Pair creation of bosons on a graph of six sites and seven bonds

The a are boson annihilation operators. Enclose the lowest eigenvalue E₀ of
  (a) H = 11a₁†a₁ + 11a₂†a₂ + 11a₃†a₃ + 11a₄†a₄ + 11a₅†a₅ + 11a₆†a₆ + (2a₁a₂ + 2a₁a₃ + 2a₁a₄ + 2a₂a₅ + 2a₃a₅ + 2a₄a₅ + 2a₅a₆ + h.c.)
  (b) H = 10a₁†a₁ + 10a₂†a₂ + 10a₃†a₃ + 10a₄†a₄ + 10a₅†a₅ + 10a₆†a₆ + (3a₁a₂ + 3a₁a₃ + 3a₁a₄ + 3a₂a₅ + 3a₃a₅ + 3a₄a₅ + 3a₅a₆ + h.c.)
  (c) H = 5a₁†a₁ + 5a₂†a₂ + 5a₃†a₃ + 5a₄†a₄ + 5a₅†a₅ + 5a₆†a₆ + (a₁a₂ + a₁a₃ + a₁a₄ + a₂a₅ + a₃a₅ + a₄a₅ + a₅a₆ + h.c.)

Bounds are rounded outwards (lower ones down, upper ones up). Percentages come from the rounded numbers as printed.

(a) Write |A|² for A†A, and share each pair term between the squares of its two sites:
  |10a₁ + a₂† + a₃† + a₄†|² = 3 + 100a₁†a₁ + a₂†a₂ + a₃†a₃ + a₄†a₄ + (10a₁a₂ + 10a₁a₃ + 10a₁a₄ + a₃†a₂ + a₄†a₂ + a₄†a₃ + h.c.)
  |a₁† + 10a₂ + a₅†|² = 2 + a₁†a₁ + 100a₂†a₂ + a₅†a₅ + (10a₁a₂ + a₅†a₁ + 10a₂a₅ + h.c.)
  |a₁† + 10a₃ + a₅†|² = 2 + a₁†a₁ + 100a₃†a₃ + a₅†a₅ + (10a₁a₃ + a₅†a₁ + 10a₃a₅ + h.c.)
  |a₁† + 10a₄ + a₅†|² = 2 + a₁†a₁ + 100a₄†a₄ + a₅†a₅ + (10a₁a₄ + a₅†a₁ + 10a₄a₅ + h.c.)
  |a₂† + a₃† + a₄† + 10a₅ + a₆†|² = 4 + a₂†a₂ + a₃†a₃ + a₄†a₄ + 100a₅†a₅ + a₆†a₆ + (a₃†a₂ + a₄†a₂ + 10a₂a₅ + a₆†a₂ + a₄†a₃ + 10a₃a₅ + a₆†a₃ + 10a₄a₅ + a₆†a₄ + 10a₅a₆ + h.c.)
  |a₅† + 10a₆|² = 1 + a₅†a₅ + 100a₆†a₆ + (10a₅a₆ + h.c.)
Subtracting these from H with weights 1/10, 1/10, 1/10, 1/10, 1/10, 1/10 leaves R, where
  10R = −14 + 7a₁†a₁ + 8a₂†a₂ + 8a₃†a₃ + 8a₄†a₄ + 6a₅†a₅ + 9a₆†a₆ − (3a₅†a₁ + 2a₃†a₂ + 2a₄†a₂ + a₆†a₂ + 2a₄†a₃ + a₆†a₃ + a₆†a₄ + h.c.).
Its quadratic part is diagonally dominant, hence nonnegative, so E₀ ≥ −7/5 = −1.4.

For an upper bound, take (11 − a₁†a₂† − a₁†a₃† − a₁†a₄† − a₂†a₅† − a₃†a₅† − a₄†a₅† − a₅†a₆†)|0⟩. With amplitudes v₀ and vᵢⱼ, pair couplings g and frequencies ω, the energy is 2v₀Σ gᵢⱼvᵢⱼ + Σ (ωᵢ + ωⱼ)vᵢⱼ² over the squared norm. So ⟨H⟩ = [22·(−14) + 22 + 22 + 22 + 22 + 22 + 22 + 22]/128 = −77/64 ≤ −1.2031.

Hence −1.4 ≤ E₀ ≤ −1.2031, a gap of 16% of the trial energy's depth below the vacuum (at 0). Numerically (uncertified) E₀ ≈ −1.3454, so the upper bound has 72% of the slack.

(b) Take
  |16a₁ + 3a₂† + 3a₃† + 3a₄†|² = 27 + 256a₁†a₁ + 9a₂†a₂ + 9a₃†a₃ + 9a₄†a₄ + (48a₁a₂ + 48a₁a₃ + 48a₁a₄ + 9a₃†a₂ + 9a₄†a₂ + 9a₄†a₃ + h.c.)
  |3a₁† + 16a₂ + 3a₅†|² = 18 + 9a₁†a₁ + 256a₂†a₂ + 9a₅†a₅ + (48a₁a₂ + 9a₅†a₁ + 48a₂a₅ + h.c.)
  |3a₁† + 16a₃ + 3a₅†|² = 18 + 9a₁†a₁ + 256a₃†a₃ + 9a₅†a₅ + (48a₁a₃ + 9a₅†a₁ + 48a₃a₅ + h.c.)
  |3a₁† + 16a₄ + 3a₅†|² = 18 + 9a₁†a₁ + 256a₄†a₄ + 9a₅†a₅ + (48a₁a₄ + 9a₅†a₁ + 48a₄a₅ + h.c.)
  |3a₂† + 3a₃† + 3a₄† + 16a₅ + 3a₆†|² = 36 + 9a₂†a₂ + 9a₃†a₃ + 9a₄†a₄ + 256a₅†a₅ + 9a₆†a₆ + (9a₃†a₂ + 9a₄†a₂ + 48a₂a₅ + 9a₆†a₂ + 9a₄†a₃ + 48a₃a₅ + 9a₆†a₃ + 48a₄a₅ + 9a₆†a₄ + 48a₅a₆ + h.c.)
  |3a₅† + 16a₆|² = 9 + 9a₅†a₅ + 256a₆†a₆ + (48a₅a₆ + h.c.)
Subtracting these from H with weights 1/32, 1/32, 1/32, 1/32, 1/32, 1/32 leaves R, where
  32R = −126 + 37a₁†a₁ + 46a₂†a₂ + 46a₃†a₃ + 46a₄†a₄ + 28a₅†a₅ + 55a₆†a₆ − (27a₅†a₁ + 18a₃†a₂ + 18a₄†a₂ + 9a₆†a₂ + 18a₄†a₃ + 9a₆†a₃ + 9a₆†a₄ + h.c.).
Its quadratic part is diagonally dominant, hence nonnegative, so E₀ ≥ −63/16 = −3.9375.

For an upper bound, take (15 − 2a₁†a₂† − 2a₁†a₃† − 2a₁†a₄† − 2a₂†a₅† − 2a₃†a₅† − 2a₄†a₅† − 2a₅†a₆†)|0⟩. So ⟨H⟩ = [30·(−42) + 20·4 + 20·4 + 20·4 + 20·4 + 20·4 + 20·4 + 20·4]/253 = −700/253 ≤ −2.7667.

Hence −3.9375 ≤ E₀ ≤ −2.7667, a gap of 42% of the trial energy's depth below the vacuum (at 0). Numerically E₀ ≈ −3.7955, so the upper bound has 88% of the slack.

(c) Take
  |8a₁ + a₂† + a₃† + a₄†|² = 3 + 64a₁†a₁ + a₂†a₂ + a₃†a₃ + a₄†a₄ + (8a₁a₂ + 8a₁a₃ + 8a₁a₄ + a₃†a₂ + a₄†a₂ + a₄†a₃ + h.c.)
  |a₁† + 8a₂ + a₅†|² = 2 + a₁†a₁ + 64a₂†a₂ + a₅†a₅ + (8a₁a₂ + a₅†a₁ + 8a₂a₅ + h.c.)
  |a₁† + 8a₃ + a₅†|² = 2 + a₁†a₁ + 64a₃†a₃ + a₅†a₅ + (8a₁a₃ + a₅†a₁ + 8a₃a₅ + h.c.)
  |a₁† + 8a₄ + a₅†|² = 2 + a₁†a₁ + 64a₄†a₄ + a₅†a₅ + (8a₁a₄ + a₅†a₁ + 8a₄a₅ + h.c.)
  |a₂† + a₃† + a₄† + 8a₅ + a₆†|² = 4 + a₂†a₂ + a₃†a₃ + a₄†a₄ + 64a₅†a₅ + a₆†a₆ + (a₃†a₂ + a₄†a₂ + 8a₂a₅ + a₆†a₂ + a₄†a₃ + 8a₃a₅ + a₆†a₃ + 8a₄a₅ + a₆†a₄ + 8a₅a₆ + h.c.)
  |a₅† + 8a₆|² = 1 + a₅†a₅ + 64a₆†a₆ + (8a₅a₆ + h.c.)
Subtracting these from H with weights 1/16, 1/16, 1/16, 1/16, 1/16, 1/16 leaves R, where
  16R = −14 + 13a₁†a₁ + 14a₂†a₂ + 14a₃†a₃ + 14a₄†a₄ + 12a₅†a₅ + 15a₆†a₆ − (3a₅†a₁ + 2a₃†a₂ + 2a₄†a₂ + a₆†a₂ + 2a₄†a₃ + a₆†a₃ + a₆†a₄ + h.c.).
Its quadratic part is diagonally dominant, hence nonnegative, so E₀ ≥ −7/8 = −0.875.

For an upper bound, take (10 − a₁†a₂† − a₁†a₃† − a₁†a₄† − a₂†a₅† − a₃†a₅† − a₄†a₅† − a₅†a₆†)|0⟩. So ⟨H⟩ = [20·(−7) + 10 + 10 + 10 + 10 + 10 + 10 + 10]/107 = −70/107 ≤ −0.6542.

Hence −0.875 ≤ E₀ ≤ −0.6542, a gap of 34% of the trial energy's depth below the vacuum (at 0). Numerically E₀ ≈ −0.7497, so the lower bound has 57% of the slack.